Conditions for an energy difference from 2-RDM bounds: the valence electrons of NF at 1.85 Å

NF, with its nuclei 1.85 Å apart along z. We keep 12 electrons in 8 localized ROHF/cc-pVTZ orbitals of the triplet, and freeze the other 4. Filled in the mean field: 1 = s(F), 2 = s(N), 3 = px(F), 4 = py(F), 5 = σ(N–F). Half filled: 6 = px(N), 7 = py(N). Empty: 8 = σ*(N–F).

H = Σ h_pq E_pq + ½ Σ (pq|rs)(E_pq E_rs − δ_qr E_ps), where E_pq = a_p†a_q + b_p†b_q, and a and b annihilate up and down electrons. Our bounds are for this finite model, defined by these rounded integrals, with h_pq = h_qp, (pq|rs) = (qp|rs) = (rs|pq) and all others zero. Repulsion integrals under 10 were replaced by their mean field. All energies are in millihartree.
h11 = −7735, h22 = −5324, h33 = −6939, h44 = −6939, h55 = −6653, h66 = −4978, h77 = −4978, h88 = −5772, h12 = −25, h15 = −367, h18 = 155, h25 = −220, h28 = −398, h36 = 188, h47 = 188, h58 = 876
(11|11) = 927, (11|22) = 253, (11|33) = 857, (11|44) = 857, (11|55) = 672, (11|66) = 265, (11|77) = 265, (11|88) = 474, (22|22) = 715, (22|33) = 265, (22|44) = 265, (22|55) = 394, (22|66) = 695, (22|77) = 695, (22|88) = 580, (33|33) = 880, (33|44) = 794, (33|55) = 655, (33|66) = 279, (33|77) = 276, (33|88) = 468, (44|44) = 880, (44|55) = 655, (44|66) = 276, (44|77) = 279, (44|88) = 468, (55|55) = 678, (55|66) = 399, (55|77) = 399, (55|88) = 553, (66|66) = 741, (66|77) = 666, (66|88) = 570, (77|77) = 741, (77|88) = 570, (88|88) = 620
(13|13) = 167, (14|14) = 167, (15|15) = 99, (18|18) = 53, (25|25) = 33, (26|26) = 141, (27|27) = 141, (28|28) = 97, (34|34) = 43, (35|35) = 36, (38|38) = 16, (45|45) = 36, (48|48) = 16, (56|56) = 10, (57|57) = 10, (58|58) = 203, (67|67) = 38, (68|68) = 30, (78|78) = 30
(11|15) = −34, (11|18) = 38, (11|28) = 52, (11|36) = −58, (11|47) = −58, (11|58) = −257, (22|15) = 21, (22|18) = −36, (22|28) = −29, (22|36) = 31, (22|47) = 31, (22|58) = 169, (33|15) = 20, (33|25) = 12, (33|28) = 52, (33|36) = −58, (33|47) = −50, (33|58) = −231, (44|15) = 20, (44|25) = 12, (44|28) = 52, (44|36) = −50, (44|47) = −58, (44|58) = −231, (55|15) = 61, (55|18) = −38, (55|25) = 29, (55|28) = 64, (55|36) = −24, (55|47) = −24, (55|58) = −134, (66|15) = 21, (66|18) = −35, (66|25) = 10, (66|36) = 34, (66|47) = 29, (66|58) = 158, (77|15) = 21, (77|18) = −35, (77|25) = 10, (77|36) = 29, (77|47) = 34, (77|58) = 158, (88|15) = 32, (88|18) = −36, (88|25) = 20, (88|28) = 34, (88|58) = 42
(13|16) = −17, (13|35) = 24, (13|38) = −12, (14|17) = −17, (14|45) = 24, (14|48) = −12, (15|18) = −71, (23|26) = 10, (24|27) = 10, (25|28) = 54, (26|68) = 14, (27|78) = 14, (28|58) = −10, (35|38) = −22, (36|58) = 35, (45|48) = −22, (47|58) = 35, (56|68) = 17, (57|78) = 17

Let Δ be the energy of the lowest doublet with 11 electrons less that of the lowest triplet with 12, which is an ionization energy within these orbitals. The difference of two lower bounds only estimates Δ. A rigorous window takes each lower bound against the other state's upper bound, so its width is the sum of the two gaps. Which conditions narrow it? The variational 2-RDM (two-electron reduced density matrix) lower bound, or bootstrap, is a semidefinite program. Its unknowns are the one- and two-body moments (expectation values), and it minimizes ⟨H⟩ under conditions that the true state meets. The moments that it finds, the minimizer, need not be those of any state. They can be taken real, and averaged over spin rotations and the changes of orbitals' signs that leave H unchanged. For an open shell, averaging over rotations makes the program smaller but the bound weaker. We start with the sum rules ⟨N⟩ = 12, ⟨E_pq N⟩ = 12⟨E_pq⟩ and ⟨S²⟩ = 2 for the triplet, or ⟨N⟩ = 11, ⟨E_pq N⟩ = 11⟨E_pq⟩ and ⟨S²⟩ = ¾ for the doublet, and with ⟨O†O⟩ ≥ 0 for every O that removes two electrons (the P condition), adds two (Q) or moves one (G). At each step we try further conditions, going on to larger ones, up to a limit, if none gains much. We shortlist them by their results, and from that list keep for both states the cheapest that narrows the window at least nine tenths as much as the best. Where a cost differs between the states we give the larger.

For orbital 1, say, α1 = a1†a1, β1 = b1†b1, α1′ = 1 − α1, n1 = E11, m1 = 2 − n1, q1 = n1 − 1, S1 is its spin, and z1 and s1 project on zero and single occupation. Numbers are computed in floating point unless they are called proved. Proved bounds are rounded outwards. Unproved energies and gains can be off by 1 in their last digit, as we round them so that they add up. Working uses the printed numbers, an expectation value given without working uses the unrounded moments, and a 0 may be a small number rounded.

The upper bounds come from trial states. Their main configurations are given as the number of electrons in each orbital, with their weights rounded down.
With 12 electrons, the lowest triplet eigenvector is at −43647.507, with 22222110 84.7%, 22220112 6.8%, 22221111 5.6%, 21221112 0.49%, 22121211 0.35%, 22211121 0.35%.
With 11 electrons, an equal mixture of the two degenerate lowest doublet eigenvectors is at −43147.478, with 22212110 27.0%, 22122110 27.0%, 22222100 12.5%, 22222010 12.5%, 22211111 5.5%, 22121111 5.5%.
They put Δ at 500.029.

Step 1. P, Q and G leave gaps of 9.550 and 37.078. So the difference of the two lower bounds has an error of −27.528, and the window on Δ has width 46.628.

We look at the triplet. We show a few of the moments, rounded, in units of 10⁻⁴. We mostly pick ones that differ a lot from the trial state's, or that a test below depends on.
moment | meaning | trial state | minimizer
n8 | electrons in σ*(N–F) | 2288 | 2755
S6·S8 | spin correlation of px(N) and σ*(N–F) | 70 | 260
S7·S8 | spin correlation of py(N) and σ*(N–F) | 70 | 260
E85 | an electron from σ(N–F) to σ*(N–F) | 939 | 1008
E82² | a pair from s(N) to σ*(N–F) | −1045 | −1379
E65E86 | electrons from σ(N–F) to px(N) and from px(N) to σ*(N–F) | −2909 | −3655
E75E87 | electrons from σ(N–F) to py(N) and from py(N) to σ*(N–F) | −2909 | −3655
Against the trial state, the minimizer changes the terms of H that move no electrons by +10.82. Among the others, it saves most on moving an electron from σ(N–F) to σ*(N–F) (−10.66), then a pair from s(N) to σ*(N–F) (−3.25).

To find the numbered tests, we scan thousands of simple inequalities at the minimizer, and pick a few that it breaks, favouring short ones with a large estimated gain.

Erdahl's T2 condition is ⟨O†O + OO†⟩ ≥ 0 for any sum O of products of a creator followed by two annihilators. The three-body terms cancel.
(1) This tests the amplitude for moving an electron from σ(N–F) to σ*(N–F) with the T2 operators u = b5†a5a8, v = b6†a5a6 and w = b7†a5a7, writing (u,v) for ⟨u†v + vu†⟩.
(u,u) = ⟨α5β5′α8 + α5′β5α8′⟩ = ⟨½ m5 − z5 + ⅔ S5·S8⟩ = ½(2020) − 713 + ⅔(−97) ≈ 232
(v,v) = ⟨α5α6β6′ + α5′α6′β6⟩ = ⟨½ s6 + ⅔ S5·S6⟩ = ½(9857) + ⅔(−390) = 4668.5
(w,w) = ⟨α5α7β7′ + α5′α7′β7⟩ = ⟨½ s7 + ⅔ S5·S7⟩ = ½(9857) + ⅔(−390) = 4668.5
(u,v) = ⟨−a8†b6†b5a6⟩ = ⟨−⅙ E85 − ⅙ E85q6 − ⅓ E65E86⟩ = −⅙(1008) − ⅙(−99) − ⅓(−3655) ≈ 1067
(u,w) = ⟨−a8†b7†b5a7⟩ = ⟨−⅙ E85 − ⅙ E85q7 − ⅓ E75E87⟩ = −⅙(1008) − ⅙(−99) − ⅓(−3655) ≈ 1067
(v,w) = ⟨−a6†b7†b6a7⟩ = ⟨⅔ S6·S7⟩ = ⅔(2453) ≈ 1635
For O = 7u − v − w, (O,O) = 49(232) + 4668.5 + 4668.5 − 14(1067) − 14(1067) + 2(1635) = −5901, which is impossible. The trial state gives 5898.

We look at the doublet. The unit is now 10⁻³.
moment | meaning | trial state | minimizer
m4q7 | holes in py(F) times excess electrons in py(N) | 12 | 81
S2·S7 | spin correlation of s(N) and py(N) | 0 | 15
S5·S6 | spin correlation of σ(N–F) and px(N) | 6 | −43
S5·S7 | spin correlation of σ(N–F) and py(N) | 6 | −43
E85² | a pair from σ(N–F) to σ*(N–F) | −90 | −287
Against the trial state, the minimizer changes the terms of H that move no electrons by +26.51. Among the others, it saves most on moving a pair from σ(N–F) to σ*(N–F) (−40.10).

(2) The spin of py(N) can couple to s(N) only while that holds one electron, and S2·S7 is −¾ in a singlet and ¼ in a triplet. So S2·S7 ≤ ¼ s2.
⟨¼ s2 − S2·S7⟩ = ¼(25) − 15 = −8.75, which is impossible. The trial state gives 4.4.

(3) An odd number of electrons in s(N) and py(F) leaves a net spin. With Y = m2 + m4 − 2 q7 − 1 and T = S2 + S4, Y + 2Tz is odd, so its square is at least 1, and averaging over rotations gives 3Y² + 4T² ≥ 3.
⟨Y²⟩ = ⟨5 − m2 − m4 + 4 q7 + 2 z2 + 2 z4 − 4 s7 + 2 m2m4 − 4 m2q7 − 4 m4q7⟩ = 5000 − 89 − 338 + 4(−156) + 2(32) + 2(1) − 4(838) + 2(26) − 4(13) − 4(81) = 339
⟨T²⟩ = ⟨¾ s2 + ¾ s4 + 2 S2·S4⟩ = ¾(25) + ¾(335) + 2(−13) = 244
⟨3Y² + 4T² − 3⟩ = 3(339) + 4(244) − 3000 = −1007, which is impossible. The trial state gives 255.

T1 is like T2, but for products of three annihilators. T2′ extends T2 by letting each of its two squares add its own single annihilators, on any of the same orbitals, to O. Braces limit O to some orbitals. Three sets in braces give the orbitals for each of O's three factors. We can ask that a few orbitals have a positive reduced density matrix, with only the electron numbers and spins that the other orbitals can complete. Its higher moments are new unknowns, shared with any other condition on those orbitals.
A condition's cost is its number of Lagrange multipliers: one for an equation or inequality, and r(r + 1)/2 for each spin block with r rows, which makes 6304 for P, Q and G. Its gain is the rise in the bound when we add it and solve again.
To search for good orbitals for a type of condition, we estimate the gains of many choices for one state, solve with up to three of the most promising, and list the best for that state. Other candidates may just take the orbitals of a numbered test. In all we solve with 18 conditions, and list 12.
condition | cost | triplet's gain | doublet's gain | error | width
(1) with any coefficients | 6 | 0.870 | 0.000 | −28.398 | 45.758
(2) for every choice of orbitals | 56 | 0.674 | 1.093 | −27.109 | 44.861
density matrix of {2,7,8} | 104 | 0.535 | 2.260 | −25.803 | 43.833
(3) for every choice of orbitals | 168 | 0.202 | 0.591 | −27.139 | 45.835
T1 on {2,5,6,8} | 220 | 0.914 | 1.203 | −27.239 | 44.511
T2′ on {2,7,8} | 606 | 0.136 | 1.494 | −26.170 | 44.998
T1 on {5,7,8}{5,7,8}{2,4,6,7,8} | 685 | 2.676 | 1.677 | −28.527 | 42.275
T1 on {6}{2,3,4,6,7}{2,5,6,7,8} | 686 | 0.145 | 3.566 | −24.107 | 42.917
density matrix of {2,6,7,8} | 847 | 1.740 | 5.373 | −23.895 | 39.515
T1 on {2,5,6,7,8} | 875 | 3.343 | 2.460 | −28.411 | 40.825
T2′ on {2,8}†{2,8}{3,5,6,7,8} | 1446 | 0.634 | 4.822 | −23.340 | 41.172
density matrices of {2,4,7,8} and {2,6,7,8} | 1694 | 2.729 | 6.739 | −23.518 | 37.160
We keep the density matrices of {2,4,7,8} and {2,6,7,8}, and the gaps become 6.821 and 30.339.

Step 2. The doublet has the larger gap.
moment | meaning | trial state | minimizer
S3·S7 | spin correlation of px(F) and py(N) | −120 | −56
S4·S6 | spin correlation of py(F) and px(N) | −120 | −35
S6·S7 | spin correlation of px(N) and py(N) | 154 | 170
E85² | a pair from σ(N–F) to σ*(N–F) | −90 | −291
E34E76 | electrons from py(F) to px(F) and from px(N) to py(N) | −27 | −149

The negative eigenvalues of the whole T1 matrix, over spin orbitals, add up to −593 in those units, with most weight on products of the orbitals 367 (13%), 467 (12%), 578 (8%) and 377 (6%). Those of T2 add up to −1439, led by 5†56 (5%), 5†57 (4%), 5†58 (4%) and 7†46 (3%).

(4) This tests the amplitude for moving two electrons from py(F) and px(N) to px(F) and py(N) with the T1 operators u = a3a6b7, v = a3b6a7 and w = a4a6b6.
(u,u) = ⟨α3α6β7 + α3′α6′β7′⟩ = ⟨¼ + ¼ q6 + ¼ q7 − ¼ m3q6 − ¼ m3q7 + ¼ q6q7 + ⅓ S3·S6 − ⅓ S3·S7 − ⅓ S6·S7⟩ = 45
(v,v) = ⟨α3β6α7 + α3′β6′α7′⟩ = ⟨¼ + ¼ q6 + ¼ q7 − ¼ m3q6 − ¼ m3q7 + ¼ q6q7 − ⅓ S3·S6 + ⅓ S3·S7 − ⅓ S6·S7⟩ = 187
(w,w) = ⟨α4α6β6 + α4′α6′β6′⟩ = ⟨½ + ½ q6 − ½ s6 − ½ m4q6⟩ = 8
(u,v) = ⟨−a6†b7†b6a7⟩ = ⟨⅔ S6·S7⟩ = 113
(u,w) = ⟨a3†b7†b6a4⟩ = ⟨⅓ E34E76 + ⅙ E74E36⟩ = −2
(v,w) = ⟨−a3†a7†a6a4⟩ = ⟨−⅙ E34E76 + ⅙ E74E36⟩ = 73
For O = u − v + w, (O,O) = 45 + 187 + 8 − 2(113) + 2(−2) − 2(73) = −136, which is impossible. The trial state gives 31.

Doublet or quartet limits O to that spin.
We solve with 10 conditions, and list 6.
condition | cost | triplet's gain | doublet's gain | error | width
(4) with any coefficients | 6 | 0.125 | 4.139 | −19.504 | 32.896
T1 on {3,4,6,7} | 220 | 0.341 | 5.262 | −18.597 | 31.557
doublet T1 on {6,7}{3,4,7}{5,6,7,8} | 528 | 0.179 | 5.272 | −18.425 | 31.709
T2′ on {2,5,8} | 606 | 0.189 | 0.887 | −22.820 | 36.084
density matrix of {3,4,6,7} | 847 | 1.254 | 7.159 | −17.613 | 28.747
T2 on {2,5}†{2,3,5,6}{2,3,6,8} | 1291 | 0.453 | 1.397 | −22.574 | 35.310
We keep the density matrix of {3,4,6,7}, and the gaps become 5.567 and 23.180.

Step 3. The doublet has the larger gap.
moment | meaning | trial state | minimizer
m4 | holes in py(F) | 353 | 222
m5n8 | holes in σ(N–F) times electrons in σ*(N–F) | 210 | 347
S4·S7 | spin correlation of py(F) and py(N) | −211 | −128
E85² | a pair from σ(N–F) to σ*(N–F) | −90 | −304
E85E52 | electrons from σ(N–F) to σ*(N–F) and from s(N) to σ(N–F) | −6 | 21

(5) This tests the amplitude for moving an electron from s(N) to σ*(N–F) with the T2 operators u = b2†a2a5, v = b2†a5a8 and w = b5†a2a5.
(u,u) = ⟨α2β2′α5 + α2′β2α5′⟩ = ⟨½ m2 − z2 + ⅔ S2·S5⟩ = ½(62) − 19 + ⅔(−1) ≈ 11.3
(v,v) = ⟨β2′α5α8 + β2α5′α8′⟩ = ⟨½ m5 − ¼ m2m5 + ¼ m2n8 − ¼ m5n8 + ⅓ S2·S5 + ⅓ S2·S8 + ⅓ S5·S8⟩ = ½(234) − ¼(39) + ¼(86) − ¼(347) + ⅓(−1) + ⅓(−11) + ⅓(−71) ≈ 14.3
(w,w) = ⟨α2α5β5′ + α2′α5′β5⟩ = ⟨½ m5 − z5 + ⅔ S2·S5⟩ = ½(234) − 47 + ⅔(−1) ≈ 69
(u,v) = ⟨−a8†a2β2′ + a8†a2α5′⟩ = ⟨−½ E82m2 + ⅙ E82m5 + ⅙ E85E52⟩ = −½(−18) + ⅙(25) + ⅙(21) ≈ 16.7
(u,w) = ⟨−b5†b2 + b5†b2α2′ + b5†b2α5′⟩ = ⟨−½ E52 + ½ m5E52 + ½ E52m2⟩ = −½(71) + ½(16) + ½(7) = −24
(v,w) = ⟨a8†b5†b2a2⟩ = ⟨½ E52E82⟩ = ½(−27) = −13.5
For O = 5u − 4v + w, (O,O) = 25(11.3) + 16(14.3) + 69 − 40(16.7) + 10(−24) − 8(−13.5) ≈ −220, which is impossible. The trial state gives 64. Mixing in 220/284 ≈ 77% of the trial state would repair it, so alone it can close at most that much of the gap.

We solve with 21 conditions, and list 10. From a long list like this one we also drop some at random, but never the best of all for that state.
condition | cost | triplet's gain | doublet's gain | error | width
(5) alone | 1 | 0.000 | 0.415 | −17.198 | 28.332
T2′ on {1,2} | 81 | 0.000 | 0.000 | −17.613 | 28.747
density matrix of {2,5,8} | 104 | 0.415 | 1.852 | −16.176 | 26.480
T1 on {2,8}{2,5,8}{3,6,7} | 345 | 0.710 | 1.024 | −17.299 | 27.013
density matrix of {2,5,7,8} | 847 | 1.836 | 3.556 | −15.893 | 23.355
T1 on {2,4,5,7,8} | 875 | 0.711 | 0.688 | −17.636 | 27.348
T1 on {2,4,5,6,7,8} | 2695 | 1.865 | 1.148 | −18.330 | 25.734
T2 on {2,3,4,5,8}†{2,5,8}{2,5,6,7,8} | 6600 | 1.809 | 1.460 | −17.962 | 25.478
T1 on {5,6,7,8}{2,5,6,7,8}{1,2,3,4,6,7,8} | 7148 | 2.440 | 1.819 | −18.234 | 24.488
T2′ on {2,5,6,7,8} | 10455 | 4.097 | 3.369 | −18.341 | 21.281
We keep T2′ on {2,5,6,7,8}, and the gaps become 1.470 and 19.811.

In one more step we find no promising test that differs much from the earlier ones. We solve with 7 conditions, but the one that we would keep narrows the window by only 7%. We stop without it.

For comparison, P, Q and G would leave 4.962 and 27.876 with all of T1 at a cost of 15792, or 0.230 and 13.298 with all of T2′ at a cost of 164856.

For the member of the multiplet with Sz = S, which S₊ annihilates, instead of the average over rotations, P, Q and G alone would cost 18200 and leave an energy gap of 0.712 for the triplet and 22.909 for the doublet.

For the conditions that we kept, the Lagrange multipliers write H as a constant plus terms with nonnegative expectation values (a sum-of-squares certificate, too long to print). Rounding them and the trial states, checking in exact arithmetic and rounding the result outwards proves −43648.978 ≤ E(triplet) ≤ −43647.507 and −43167.289 ≤ E(doublet) ≤ −43147.477.
So 480.218 ≤ Δ ≤ 501.501.